Certified correlations of a spin-½ Heisenberg strip with three sites, two triangles and two squares per cell

Each cell n ∈ ℤ has spins aₙ, bₙ and cₙ of length ½ (ħ = 1), and

H = Σₙ [aₙ·bₙ + 0.5 (aₙ·cₙ + bₙ·bₙ₊₁ + cₙ·aₙ₊₁) + aₙ·aₙ₊₁ + bₙ·cₙ].

Bound the mean of O = bₙ·cₙ, averaged over n, in every ground state, and then other correlations.

Bounds, including those on probabilities, are rounded outwards (lower ones down, upper ones up). Widths and probabilities come from the printed bounds.

The spectrum of O runs from −0.75 to 0.25. A matrix-product state of bond dimension χ = 48 has energy at most U = −1.3776 per cell. A ground state of H is a trial state for H + tΣₙO, so if that operator's energy is at least L(t), then t⟨O⟩ ≥ L(t) − U.

For t = 2, that operator is the sum of the translates of

K = 0.027 a₁·b₁ + 0.973 a₂·b₂ − 0.494 a₁·c₁ + 0.994 a₂·c₂ + 0.485 a₁·a₂ + 0.515 a₂·a₃ + 2.333 b₁·c₁ + 0.667 b₂·c₂ + 0.5 b₁·b₂ + 0.446 c₁·a₂ + 0.054 c₂·a₃.

The sectors of K begin at −2.8233 for total spin ½, −2.8234 for 3/2, −0.954 for 5/2 and 1.625 for 7/2. So ⟨O⟩ ≥ (−2.824 + 1.3776)/2 ≥ −0.724.

For t = −0.5, take

K = 0.25 a₁·b₁ + 0.75 a₂·b₂ + 0.25 a₁·c₁ + 0.25 a₂·c₂ + 0.5 a₁·a₂ + 0.5 a₂·a₃ + 0.25 b₁·c₁ + 0.25 b₂·c₂ + 0.5 b₁·b₂ + 0.5 c₁·a₂.

The sectors of K begin at −1.2242 for total spin ½, −1.208 for 3/2, −0.595 for 5/2 and 1 for 7/2. So ⟨O⟩ ≤ (−1.225 + 1.3776)/(−0.5) ≤ −0.305.

Averaged over translations, any state's density matrix on the consecutive sites a₁, b₁, c₁, a₂, b₂, c₂, a₃, b₃, c₃, a₄, b₄ (written a₁…b₄) has equal marginals on its first and last eight spins. Minimizing the energy over all such matrices, at round values of t picked with hindsight from the optimization below, gives:

t | L(t) | ⟨O⟩
−1 | −1.057 | ≤ −0.320
−0.5 | −1.157 | ≤ −0.441
−0.2 | −1.3064 | ≤ −0.356
0.5 | −1.746 | ≥ −0.737
1 | −2.092 | ≥ −0.715
2 | −2.812 | ≥ −0.718

With t optimized for each side, and shown rounded, the interval closes as follows. Each row rests on separate certificates, which are not printed. At infinite t, H drops out, which leaves a bound on O alone, such as an end of its spectrum. Widths are fractions of the operator's spectral range.

best cluster tried of each length, by L(0) | L(0) | best t (lower, upper) | ⟨O⟩ | width | time
a₁…b₂ | −1.671 | ∞, −0.83 | −0.75 to −0.095 | 66% | 0.06 s
a₁…c₂ | −1.671 | ∞, −0.8333 | −0.75 to −0.096 | 65% | 0.08 s
a₁…a₃ | −1.462 | 1.9, −0.61 | −0.723 to −0.347 | 38% | 0.1 s
a₁…b₃ | −1.448 | 1.55, −0.67 | −0.718 to −0.368 | 35% | 0.2 s
a₁…c₃ | −1.434 | 1.38, −0.51 | −0.716 to −0.408 | 31% | 0.3 s
c₁…c₄ | −1.431 | 1.33, −0.51 | −0.715 to −0.416 | 30% | 0.9 s
a₁…b₄ | −1.423 | 1.2, −0.48 | −0.713 to −0.441 | 27% | 3 s

Without any U, a₁…b₄ allows −0.75 to 0.25; with U = −0.87499 (χ = 1), −0.75 to 0.156; with U = −1.208 (χ = 2), −0.75 to −0.193; with U = −1.353 (χ = 4), −0.730 to −0.395; with U = −1.3716 (χ = 8), −0.718 to −0.429.

The same method bounds other means. The last two columns, from the density matrix that gives L(0) and from the trial state, are uncertified.

operator | spectral range | proved on a₁…b₄ | width | at L(0) | trial state
aₙ·bₙ | 1 | −0.444 to −0.124 | 32% | −0.288 | −0.307
aₙ·cₙ | 1 | 0.102 to 0.248 | 15% | 0.205 | 0.209
aₙ·aₙ₊₁ | 1 | −0.479 to −0.280 | 20% | −0.402 | −0.361
bₙ·cₙ | 1 | −0.713 to −0.441 | 27% | −0.605 | −0.581
bₙ·bₙ₊₁ | 1 | −0.314 to −0.039 | 28% | −0.182 | −0.181
cₙ·aₙ₊₁ | 1 | −0.438 to −0.108 | 33% | −0.277 | −0.284
bₙ·aₙ₊₁ | 1 | 0.102 to 0.245 | 14% | 0.200 | 0.201
cₙ·bₙ₊₁ | 1 | 0.038 to 0.236 | 20% | 0.162 | 0.162
cₙ·cₙ₊₁ | 1 | −0.339 to −0.018 | 32% | −0.185 | −0.172

These averages over n have consequences. The term 0.5 aₙ·cₙ has a positive mean energy, at least 0.051. The spins aₙ and aₙ₊₁ are entangled for at least some n, as −0.28 < −0.25, the limit for separable states, and form a singlet with mean probability 53.0 to 72.9%. The spins bₙ and cₙ are entangled for at least some n, as −0.441 < −0.25, and form a singlet with mean probability 69.1 to 96.3%.